Consistent marginals for a spin-(½, ½, ½, 1) Heisenberg strip with four sites, one triangle, one square and one pendant spin per cell

Each cell n ∈ ℤ has spins aₙ, bₙ, cₙ and dₙ of lengths ½, ½, ½ and 1 (ħ = 1), and

H = Σₙ [aₙ·bₙ + aₙ·cₙ + bₙ·cₙ + bₙ·aₙ₊₁ + cₙ·dₙ + cₙ·bₙ₊₁].

Bound the ground-state energy per cell, e, by requiring a cluster's density matrix to look translation invariant.

Gaps and percentages come from the printed, rounded numbers, unless stated otherwise.

On the consecutive sites d₁, a₂, b₂, c₂, d₂, a₃, b₃ (written d₁…b₃), sharing each term equally among its copies gives

K = (1/2) (a₂·b₂ + a₃·b₃) + a₂·c₂ + b₂·c₂ + b₂·a₃ + c₂·d₂ + c₂·b₃,

whose translates add up to H. The lowest sectors of K begin at −2.395 for total spin ½ (19 multiplets), −2.395 for 3/2 (24) and −2.395 for 5/2 (16). So e ≥ −2.395 (bounds are verified and rounded outwards). Averaged over translations, the true state has the same reduced density matrix (marginal) on d₁a₂b₂ and d₂a₃b₃, and minimizing ⟨K⟩ under that condition raises the bound to −2.238. To see what matters, each row below requires one more operator to have the same mean on all its copies in the cluster. Each was picked for its gain and simplicity, from up to 13 tried at that step.

operator | copies' means in the previous optimal density matrix | e ≥ | part of the full gain so far | lost if only this row is dropped (from unrounded values)
dₙ·bₙ₊₁ | −0.07, 0.48 | −2.321 | 47% | 67%
aₙ·bₙ | 0.13, −0.39 | −2.254 | 90% | 43%
dₙ·aₙ₊₁ | −0.58, −0.06 | −2.239 | 99% | 10%

The multipliers of these conditions add terms that cancel between translates. Rounded, they give the certificate

K′ = 0.85 a₂·b₂ + 0.15 a₃·b₃ + a₂·c₂ + b₂·c₂ + b₂·a₃ + c₂·d₂ + c₂·b₃ − 0.35 d₁·b₂ + 0.35 d₂·b₃ − 0.05 d₁·a₂ + 0.05 d₂·a₃.

The lowest sectors of K′ begin at −2.2471 for total spin ½, −2.238 for 3/2 and −2.242 for 5/2. So e ≥ −2.248. The last row's −2.239 uses the multipliers before rounding, and the full −2.238 uses all the conditions, in separate certificates.

On c₁…b₃, equal shares give −2.445, and equal marginals on c₁…b₂ and c₂…b₃ give −2.220.

operator | copies' means in the previous optimal density matrix | e ≥ | part of the full gain so far | lost if only this row is dropped (from unrounded values)
aₙ·bₙ | 0.14, −0.36 | −2.338 | 48% | 35%
cₙ·dₙ | −0.97, −0.64 | −2.254 | 85% | 34%
dₙ·bₙ₊₁ | 0.22, 0.47 | −2.239 | 92% | 14%
cₙ·bₙ₊₁ | −0.282, −0.205 | −2.231 | 95% | 5%
dₙ·aₙ₊₁ | −0.67, −0.07 | −2.221 | 99.6% | 4%

Rounded, the multipliers of these conditions give

K″ = 0.85 a₂·b₂ + 0.15 a₃·b₃ + a₂·c₂ + b₂·c₂ + b₂·a₃ + c₂·d₂ + 0.25 c₁·b₂ + 0.75 c₂·b₃ − 0.25 d₁·b₂ + 0.25 d₂·b₃ − 0.05 d₁·a₂ + 0.05 d₂·a₃.

The lowest sectors of K″ begin at −2.219 for total spin 0, −2.221 for 1 and −2.229 for 2. So e ≥ −2.229. The last row's −2.221 uses the multipliers before rounding, and the full −2.220 uses all the conditions, in separate certificates.

Matrix-product states of bond dimension χ give e ≤ −1.892 (χ = 2), −2.058 (χ = 4), −2.113 (χ = 8), −2.121 (χ = 16) and −2.125 (χ = 32). The best product state found has −1.375, so the correlation energy is about 0.750. The table's three lower bounds impose no condition, equal means for the terms of H, and equal marginals. The gap from the third to −2.125 is given relative to the correlation energy.

best cluster tried of each length | states | no condition | terms of H | marginals | gap | time
a₁…b₂ | 96 | −2.395 | −2.345 | −2.345 | 29% | 0.1 s
d₁…b₃ | 288 | −2.395 | −2.345 | −2.238 | 15% | 0.1 s
c₁…b₃ | 576 | −2.445 | −2.254 | −2.220 | 13% | 0.2 s
c₁…c₃ | 1152 | −2.388 | −2.232 | −2.194 | 9.2% | 0.4 s
d₁…a₄ | 3456 | −2.284 | −2.230 | −2.164 | 5.2% | 2 s
a₁…c₃ | 4608 | −2.292 | −2.188 | −2.161 | 4.8% | 6 s

Hence −2.161 ≤ e ≤ −2.125. The lower bound comes from the marginals on a₁…c₃, by a separate certificate that is not printed. On a₁…c₃, operators outside H close 43% of the gap left at −2.188.

uncertified mean | optimum on 7 spins | on 11 | trial state
aₙ·bₙ | −0.144 | −0.199 | −0.219
aₙ·cₙ | −0.273 | −0.148 | −0.094
bₙ·cₙ | −0.106 | −0.136 | −0.156
bₙ·aₙ₊₁ | −0.641 | −0.554 | −0.538
cₙ·dₙ | −0.781 | −0.874 | −0.888
cₙ·bₙ₊₁ | −0.293 | −0.248 | −0.231
dₙ·bₙ₊₁ | 0.281 | 0.347 | 0.331
dₙ·aₙ₊₁ | −0.102 | −0.178 | −0.249